Casimir inequalities for a spin-(½, 3/2, 1, ½, 1) Heisenberg branched chain with five sites and one pendant spin per cell

Each cell n ∈ ℤ has spins aₙ, bₙ, cₙ, dₙ and fₙ of lengths ½, 3/2, 1, ½ and 1 (ħ = 1), and

H = Σₙ [aₙ·bₙ + aₙ·cₙ + fₙ·aₙ₊₁ + cₙ·dₙ + dₙ·fₙ].

Bound the ground-state energy per cell, e, in exact rationals by adding angular momenta.

Bounds and percentage ranges are rounded outwards (lower ends down, upper ends up), but a fraction's decimal after ≈ is rounded to the nearest. The gap and percentages come from the printed bounds.

Averaged over n, let x = ⟨aₙ·bₙ⟩, y = ⟨aₙ·cₙ + fₙ·aₙ₊₁⟩/2 and z = ⟨cₙ·dₙ + dₙ·fₙ⟩/2, so that e = x + 2y + 2z. A block here is two groups of spins, with one coupling inside each and one between them. The pairs in a group of total length A add up to [A(A + 1) − Σs(s + 1)]/2, and groups of lengths A ≥ B have a scalar product in [−B(A + 1), AB]. A block's lowest level, averaged over its images under the lattice's symmetries, is a linear inequality on the means, and a linear program combines these.

Single bonds give x ≥ −5/4, y ≥ −1 and z ≥ −1, so e ≥ −5/4 − 2 − 2 = −21/4 = −5.25.

Blocks of three spins:
- a₁·(b₁ + c₁) ≥ −½×(5/2 + 1), so x + y ≥ −7/4 (the last optimum had −9/4).
- a₂·(f₁ + c₂) ≥ −½×(2 + 1), so y ≥ −3/4 (was −1).
- d₁·(c₁ + f₁) ≥ −½×(2 + 1), so z ≥ −3/4 (was −1).
Then e = (x + y) + y + 2z ≥ −7/4 − 3/4 − 3/2 = −4. An optimal point is x = −1, y = −3/4, z = −3/4.

Blocks of four spins:
- a₂·(f₁ + b₂ + c₂) ≥ −½×(7/2 + 1), so x + 2y ≥ −9/4 (was −5/2).
Then e = (x + 2y) + 2z ≥ −9/4 − 3/2 = −15/4 = −3.75. An optimal point is x = −5/4, y = −1/2, z = −3/4. Such blocks of five or six gain nothing in x, y and z alone.

All two-group blocks of up to six among seven consecutive spins (ordered a₁, b₁, c₁, d₁, f₁, a₂, …), with 19 unknowns, stay at −15/4.

From above, take products of blocks in which two groups at full length are coupled to their least total spin. The projection theorem gives the moments, and a bond between blocks has their product. Periods of 1 and 2 cells were searched.
- Single spins, repeated every cell: point a₁, d₁ up and b₁, c₁, f₁ down. Then x = −3/4, y = −1/2 and z = −1/2, so e ≤ −11/4 = −2.75.
- Pairs, repeated every cell: couple b₁ with a₁ to total spin 1, pointing up, so that ⟨a₁·b₁⟩ = −5/4, ⟨bᶻ₁⟩ = 5/4 and ⟨aᶻ₁⟩ = −1/4; couple f₁ with d₁ to total spin ½, pointing up, so that ⟨d₁·f₁⟩ = −1, ⟨fᶻ₁⟩ = 2/3 and ⟨dᶻ₁⟩ = −1/6; point c₁ up. Then x = −5/4, y = (−1/6 − 1/4)/2 = −5/24 and z = (−1/6 − 1)/2 = −7/12, so e ≤ −17/6 ≈ −2.8333.
- Up to five spins, repeated every two cells: couple b₁ + c₁ (spin 5/2) with a₁ to total spin 2, pointing up, so that ⟨a₁·b₁⟩ = −21/20, ⟨a₁·c₁⟩ = −7/10, ⟨bᶻ₁⟩ = 7/5, ⟨cᶻ₁⟩ = 14/15 and ⟨aᶻ₁⟩ = −1/3; couple f₁ + b₂ (spin 5/2) with d₁ + a₂ (spin 1) to total spin 3/2, pointing up, so that, for example, ⟨d₁·f₁⟩ = −7/10, ⟨d₁·b₂⟩ = −21/20, ⟨fᶻ₁⟩ = 21/25, ⟨bᶻ₂⟩ = 63/50 and ⟨dᶻ₁⟩ = −3/10; couple c₂ + f₂ (spin 2) with d₂ to total spin 3/2, pointing up, so that, for example, ⟨c₂·d₂⟩ = −3/4, ⟨cᶻ₂⟩ = 9/10 and ⟨dᶻ₂⟩ = −3/10. Then x = −21/20, y = (−2×7/10 − 3/10 − 27/100)/4 = −197/400 and z = (−7/25 − 2×3/4 − 7/10)/4 = −31/50, so e ≤ −131/40 = −3.275.

Numerically, locally translation-invariant density matrices on 8 spins certify e ≥ −3.682 (1 s for the best cluster tried), and a matrix-product state of bond dimension 32 certifies e ≤ −3.670 (0.8 s). The gap between the rational bounds −15/4 and −131/40 is 0.475, about 13% of |e| ≈ 3.670. By the numerical bounds, the rational lower bound's own error is 14 to 17% of that gap.

The matrix-product state has x = −0.982, y = −0.607 and z = −0.737 (uncertified). Its excess over −15/4 is the sum of each inequality's slack times its multiplier:

inequality | slack | multiplier | product
x + 2y ≥ −9/4 | 0.054 | 1 | 0.054
z ≥ −3/4 | 0.013 | 2 | 0.026

These products, from the rounded means, add up to 0.080.